Proving Temple's hypothesis for ¹Σg⁺, ³Σu⁺ and ¹Σu⁺ in two electrons on four charges 3/4 (line with spacings R, 3R/2 and R, R = 2.5 bohr)

Two electrons move in the continuum around fixed point charges: X(1), X(2), X(3) and X(4) lie on a line in that order, with spacings R, 3R/2 and R, where R = 2.5. In atomic units Ĥ = h₁ + h₂ + 1/r₁₂, with h = −∇²/2 − (3/4)/r_X(1) − (3/4)/r_X(2) − (3/4)/r_X(3) − (3/4)/r_X(4). Energies omit the Coulomb energy among the centres, 2·(9/16)/2.5 + (9/16)/3.75 + 2·(9/16)/6.25 + (9/16)/8.75 ≈ 0.844. The point group is D∞h, of whose rotations about the z axis only multiples of 45° are used to sort the states. In each of the sectors ¹Σg⁺ (totally symmetric), ³Σu⁺ (transforming like z) and ¹Σu⁺, the levels are E₀ ≤ E₁ ≤ …, with each multiplet counted once. How much repulsion must a bound on E₁ keep for Temple's inequality to bound E₀?

Bounds are rounded outwards (lower ones and ρ down, upper ones up). Gaps and widths come from the printed numbers, and the gaps are rounded up.

For a normalized ψ of K symmetrized correlated Gaussians, λ = ⟨Ĥ⟩ is an upper bound and r = (Ĥ − λ)ψ is the residual. If λ < ρ ≤ E₁, then (Ĥ − E₀)(Ĥ − ρ) ≥ 0, which gives Temple's E₀ ≥ λ − ‖r‖²/(ρ − λ). Even with half its kinetic energy, h is certified to stay above −1.35. So with T the electrons' kinetic energy and any s > 0, Ĥ + c ≥ (T + s)/2 for c = 2.7 + s/2. Dividing the product by Ĥ + c discounts the residual's short wavelengths, and gives the weighted bound E₀ ≥ λ − μ(ρ + c)/(ρ − λ) for a certified μ ≥ 2⟨r|(T + s)⁻¹|r⟩. Both norms are rounded up far enough to cover the rounding of λ.

The states of h below −0.242 are counted by the eigenvalues above 1 of its Birman–Schwinger kernel. Expanding that in 1540 Sturmians, with a bound on the rest, shows that eigenvalue number 24 is at most 0.984, so there are only 23: 5×σg + 4×σu + 3×πu + 2×πg + δg + δu. Gaussian orbitals |i⟩ approximate those, and σg + πg more, marked °, allow for correlation. Bounds on their residuals prove h ≥ Σ eᵢ|i⟩⟨i| − 0.242(1 − P), where P projects on all 26. These are the main ones used below, with their radius about the centre of charge, their mean inverse distance from each kind of centre (which shows where they sit) and their e:

orbital | √⟨r²⟩ | ⟨1/r_X(1)⟩ | ⟨1/r_X(2)⟩ | e
1σg | 2.94 | 0.32 | 0.52 | −0.9391
1σu | 3.52 | 0.39 | 0.47 | −0.8762
2σg | 4.19 | 0.42 | 0.33 | −0.6683
2σu | 4.49 | 0.39 | 0.40 | −0.5545
1πu | 4.0 | 0.21 | 0.29 | −0.5207
3σg | 5.2 | 0.19 | 0.26 | −0.4274
4σg | 7.3 | 0.20 | 0.20 | −0.3156
6σg° | 5.9 | 0.29 | 0.47 | −0.1769

Without repulsion a configuration has its bare energy, the sum of its e. A state with an electron outside P is only known to lie above −0.9391 − 0.242 = −1.1811, a ceiling on every bound from these orbitals. Bazley's projection restores part of the repulsion: by Cauchy–Schwarz, 1/r₁₂ is at least the operator that is (Q r₁₂ Q)⁻¹ on a set Q of configurations and 0 elsewhere, so that replacement lowers every level. A bound is set either by an eigenvalue of the matrix inside Q or by something left outside. Q starts from the lowest two configurations. Each later step adds the lowest one outside if that holds the bound down, and otherwise the one that gains most at that step. The first few give a certificate: with their bare energies D on a diagonal and a rounded matrix M ≥ Q r₁₂ Q, completing squares in D + M⁻¹ − x leaves as many negative ones as there are eigenvalues below x. That is done with the exact M⁻¹ and shown rounded, without terms under 0.0005, and rounding M and x can leave it a little below the table's row for the same configurations. The conclusions use each table's last row, and not these short certificates. Each table also shows how far below λ the two bounds on E₀ fall with that ρ, rounded up.

¹Σg⁺ has 6·7/2 (σg⊗σg) + 4·5/2 (σu⊗σu) + 3·4/2 (πu⊗πu) + 3·4/2 (πg⊗πg) + 1·2/2 (δg⊗δg) + 1·2/2 (δu⊗δu) = 45 configurations. With K = 256 (52 s), λ = −1.63225097, ‖r‖² = 0.00312, s = 0.5, c = 2.95 and μ = 4.98×10⁻⁷.

added to Q | its bare energy | ρ set by | ρ | ρ − λ | Temple gap | weighted gap
nothing |  | (1σu)² | −1.753 | −0.12074903 | no bound | no bound
(1σg)² | −0.9391 − 0.9391 = −1.8782 | Q's matrix | −1.609 | 0.02325097 | 0.135 | 0.00002873
(1σu)² | −0.8762 − 0.8762 = −1.7524 | 1σg 2σg | −1.608 | 0.02425097 | 0.129 | 0.00002756
1σg 2σg | −0.9391 − 0.6683 = −1.6074 | 1σu 2σu | −1.431 | 0.20125097 | 0.0156 | 0.00000376
1σu 2σu | −0.8762 − 0.5545 = −1.4307 | Q's matrix | −1.429 | 0.20325097 | 0.0154 | 0.00000373
(2σg)² | −0.6683 − 0.6683 = −1.3366 | Q's matrix | −1.425 | 0.20725097 | 0.0151 | 0.00000367
(1πu)² | −0.5207 − 0.5207 = −1.0414 | Q's matrix | −1.423 | 0.20925097 | 0.0150 | 0.00000364
all 45 |  | Q's matrix | −1.416 | 0.21625097 | 0.0145 | 0.00000354

In this order it takes one configuration to lift ρ above λ. For the first three, with x = −1.43:

rows of M | rows of M⁻¹, to four decimals | diagonal of D + M⁻¹ − x
3.71  −1.44  0.90 | 0.3143  0.0923  −0.0367 | −0.1339
−1.44  4.37  −1.34 | 0.0923  0.2799  0.0673 | −0.0425
0.90  −1.34  4.34 | −0.0367  0.0673  0.2588 | 0.0814

The quadratic form is about −0.134(v₁ − 0.689v₂ + 0.274v₃)² + 0.0914(v₃ + 0.459v₂)² + 0.0018v₂². Outside Q nothing is below 1σu 2σu at −1.4307, so E₁ ≥ −1.4307.

³Σu⁺ has 6·4 (σg⊗σu) + 3·3 (πu⊗πg) + 1·1 (δg⊗δu) = 34 configurations. With K = 256 (51 s), λ = −1.62581101, ‖r‖² = 0.00217, s = 0.5, c = 2.95 and μ = 3.78×10⁻⁷.

added to Q | its bare energy | ρ set by | ρ | ρ − λ | Temple gap | weighted gap
nothing |  | 1σu 2σg | −1.545 | 0.08081101 | 0.0269 | 0.00000658
1σg 1σu | −0.9391 − 0.8762 = −1.8153 | 1σu 2σg | −1.545 | 0.08081101 | 0.0269 | 0.00000658
1σu 2σg | −0.8762 − 0.6683 = −1.5445 | 1σg 2σu | −1.494 | 0.13181101 | 0.0165 | 0.00000418
1σg 2σu | −0.9391 − 0.5545 = −1.4936 | Q's matrix | −1.355 | 0.27081101 | 0.00802 | 0.00000223
2σg 2σu | −0.6683 − 0.5545 = −1.2228 | Q's matrix | −1.349 | 0.27681101 | 0.00784 | 0.00000219
1σu 4σg | −0.8762 − 0.3156 = −1.1918 | Q's matrix | −1.347 | 0.27881101 | 0.00779 | 0.00000218
2σu 4σg | −0.5545 − 0.3156 = −0.8701 | Q's matrix | −1.346 | 0.27981101 | 0.00776 | 0.00000217
all 34 |  | Q's matrix | −1.344 | 0.28181101 | 0.00771 | 0.00000216

Dropping the repulsion already gives ρ > λ. For the first three, with x = −1.356:

rows of M | rows of M⁻¹, to four decimals | diagonal of D + M⁻¹ − x
5.53  −1.44  0.84 | 0.1960  0.0457  −0.0216 | −0.2633
−1.44  5.56  −1.30 | 0.0457  0.2025  0.0462 | 0.0140
0.84  −1.30  4.87 | −0.0216  0.0462  0.2214 | 0.0838

The quadratic form is about −0.263(v₁ − 0.174v₂ + 0.082v₃)² + 0.0856(v₃ + 0.496v₂)² + 0.0009v₂². Outside Q nothing is below 1σu 3σg at −1.3036, so E₁ ≥ −1.356, against the table's −1.355.

¹Σu⁺ has 6·4 (σg⊗σu) + 3·3 (πu⊗πg) + 1·1 (δg⊗δu) = 34 configurations. With K = 256 (52 s), λ = −1.4307865, ‖r‖² = 0.00320, s = 0.5, c = 2.95 and μ = 1.48×10⁻⁶.

added to Q | its bare energy | ρ set by | ρ | ρ − λ | Temple gap | weighted gap
nothing |  | 1σu 2σg | −1.545 | −0.1142135 | no bound | no bound
1σg 1σu | −0.9391 − 0.8762 = −1.8153 | 1σg 2σu | −1.494 | −0.0632135 | no bound | no bound
1σu 2σg | −0.8762 − 0.6683 = −1.5445 | Q's matrix | −1.442 | −0.0112135 | no bound | no bound
1σg 2σu | −0.9391 − 0.5545 = −1.4936 | Q's matrix | −1.321 | 0.1097865 | 0.0292 | 0.0000220
1σu 4σg | −0.8762 − 0.3156 = −1.1918 | Q's matrix | −1.318 | 0.1127865 | 0.0284 | 0.0000215
2σg 2σu | −0.6683 − 0.5545 = −1.2228 | Q's matrix | −1.315 | 0.1157865 | 0.0277 | 0.0000209
1σu 6σg° | −0.8762 − 0.1769 = −1.0531 | Q's matrix | −1.314 | 0.1167865 | 0.0275 | 0.0000208
all 34 |  | Q's matrix | −1.308 | 0.1227865 | 0.0261 | 0.0000198

In this order it takes three configurations to lift ρ above λ. For the first three, with x = −1.322:

rows of M | rows of M⁻¹, to four decimals | diagonal of D + M⁻¹ − x
2.65  −0.46  0.73 | 0.3960  0.0215  −0.0540 | −0.0973
−0.46  4.08  −1.75 | 0.0215  0.2933  0.1068 | 0.0708
0.73  −1.75  4.66 | −0.0540  0.1068  0.2631 | 0.0915

The quadratic form is about −0.0973(v₁ − 0.221v₂ + 0.554v₃)² + 0.121(v₃ + 0.781v₂)² + 0.0015v₂². Outside Q nothing is below 1σu 3σg at −1.3036, so E₁ ≥ −1.322, against the table's −1.321.

Below, E₀ is enclosed by λ and the smallest gap. Separate Ritz calculations bound E₁ from above. The width of E₀'s enclosure is given relative to the ionization energy (the ion's ground energy, from a separate trial function, less this level's upper bound: −0.939 + 1.632 = 0.693 for ¹Σg⁺, −0.939 + 1.625 = 0.686 for ³Σu⁺, −0.939 + 1.430 = 0.491 for ¹Σu⁺).

sector | leading configurations of E₀ → E₁ (uncertified) | E₀ | width | E₁ | E₁ − E₀
¹Σg⁺ | (1σg)² (61%) → (1σu)² (33%) | [−1.63225451, −1.63225097] | 0.00051% | [−1.416, −1.398] | [0.216, 0.235]
³Σu⁺ | 1σg 1σu (95%) → 1σu 2σg (72%) | [−1.62581317, −1.62581101] | 0.00031% | [−1.344, −1.337] | [0.281, 0.289]
¹Σu⁺ | 1σg 1σu (59%) → 1σu 2σg (37%) | [−1.4308063, −1.4307865] | 0.0040% | [−1.308, −1.288] | [0.122, 0.143]

The lowest triplet is ³Σu⁺, as the same methods give ³Σg⁺ ≥ −1.3979, ³Πu ≥ −1.2518, ³Πg ≥ −1.2149 and at least −1.1811 in every other sector.